Two-sided bounds on the π ionization energies of chromone

Chromone, C₉H₆O₂, has the SMILES O=c1ccoc2ccccc12, whose order numbers its heavy atoms. It is held planar, with these (y, z) in Å: O1 (−2.20, 1.93), C2 (−1.02, 1.61), C3 (0.09, 2.57), C4 (1.37, 2.16), O5 (1.76, 0.87), C6 (0.80, −0.11), C7 (1.25, −1.44), C8 (0.32, −2.46), C9 (−1.06, −2.18), C10 (−1.49, −0.86), C11 (−0.57, 0.19). Hydrogens lie on the outer bisectors, with C–H = 1.09 Å. Ĥ is the Coulomb Hamiltonian of 8 of its 12 valence π electrons (68 electrons in all are frozen) in 8 orbitals: π₃² π₄² π₅² π₆² of Hartree–Fock (RHF) in 6-31G, and the lowest 4 of the 5 virtual π combinations closest to the STO-3G space. Its rounded integrals define a finite-basis problem, not the continuum one. Energies are in eV, with totals counted from E(RHF) = −493.823 Eh. The Fock levels are π₃ −13.84, π₄ −10.55 (32% on C3), π₅ −9.83 (29% on C11), π₆ −9.13 (24% on C9), π₇ 3.80 (24% on C2), π₈ 5.28 (26% on C6), π₉ 6.18 and π₁₀ 9.41 (24% on C2). Percentages are uncertified weights of orbitals on atoms and, below, of vectors in excitations i → a of the RHF determinant (only the largest are listed).

ψ is the lowest of 1764 ¹A′ states (in Cs). Bound the vertical ionization energies I₁ ≤ I₂ ≤ …, counted within each symmetry, to ²A″ states of C₉H₆O₂⁺ in the same orbitals, with trial spaces of up to n + 1 holes and n particles (1h, 2h1p, …) and sharp floors under higher levels. Bounds are rounded outwards. Widths are taken from the printed bounds; other table entries, intermediate steps and diagnostics use unrounded values.

As exceptions, the intervals for I + ε and comparisons between bounds come from the printed numbers. In the tables, the Ritz value θ₁ is an upper bound, and so is rounded up.

A converged Temple bound fixes ψ's energy at −1.8345. Counted from there, Ritz values θ_j are upper bounds on I_j. Let W be the Gram matrix of their residuals, with W₁₁ = σ₁². Let β_m be level m + 1, rounded down after an untimed diagonalization and proved by a Cholesky factorization, so that I_(m+1) ≥ β_m. If θ_m < β_m, the eigenvalues of the m×m matrix θ_j δ_jk − W_jk/√((β_m − θ_j)(β_m − θ_k)) are lower bounds on I₁ to I_m (Lehmann; Temple for m = 1).

²A″ has 2352 states, beginning with 90% π₆ hole, 89% π₅ hole, 87% π₄ hole and 74% π₃ hole, and β₁ = 9.78, β₂ = 10.54 and β₃ = 12.72. The bare π₆ hole has θ = 9.131 + 1.834, and 21% of its variance is from 2h1p terms; its largest part is 5.0% π₅² π₆ → π₉². At 3h2p, θ₁ = 9.239, θ₂ = 9.893, W₁₁ = 3.522, W₂₂ = 3.677 and |W₁₂| = 0.04563. Temple gives I₁ ≥ 9.239 − 3.522/(9.78 − 9.239) ≈ 2.72. For m = 2 the diagonal is 9.239 − 3.522/1.301 = 6.53 and 9.893 − 3.677/0.647 = 4.21, and the coupling 0.04563/√(1.301×0.647) = 0.0497, so I₁ ≥ 4.20 and I₂ ≥ 6.53.
space | size | ms | θ₁ | σ₁ | I₁ ≥ (m = 1) | I₁ ≥ (m = 2) | I₁ ≥ (m = 3) | I₂ without β₁ | I₃ without β₂
1h | 4 | 13 | 10.97 | 5.91 | – | – | −86.32 | [−22.24, 11.67] | [−8.94, 12.39]
2h1p | 68 | 12 | 10.43 | 5.21 | – | – | −16.59 | [−5.21, 11.08] | [−1.38, 11.81]
3h2p | 412 | 22 | 9.24 | 1.88 | 2.72 | 4.20 | 8.22 | [8.57, 9.90] | [8.93, 10.66]
4h3p | 1176 | 170 | 9.19 | 1.31 | 6.33 | 7.39 | 8.69 | [9.23, 9.83] | [9.85, 10.60]
5h4p | 1940 | 810 | 9.140 | 0.276 | 9.020 | 9.084 | 9.117 | [9.757, 9.787] | [10.519, 10.551]
6h5p | 2284 | 1300 | 9.1379 | 0.132 | 9.1109 | 9.1255 | 9.1330 | [9.7785, 9.7852] | [10.5421, 10.5493]
At 3h2p, m = 3 is 6.4 times as tight as Temple.

The best bounds, including those from β, compare with Koopmans' theorem (ε is the Fock level, as rounded) as follows, for the distinct tabulated levels enclosed to within 2 eV:
state | largest part | I | width/I | Koopmans' −ε | I + ε
1 ²A″ | 90% π₆ hole | [9.1330, 9.1379] | 0.054% | 9.13 | [0.0030, 0.0079]
2 ²A″ | 89% π₅ hole | [9.78, 9.7852] | 0.053% | 9.83 | [−0.0500, −0.0448]
3 ²A″ | 87% π₄ hole | [10.5421, 10.5493] | 0.068% | 10.55 | [−0.0079, −0.0007]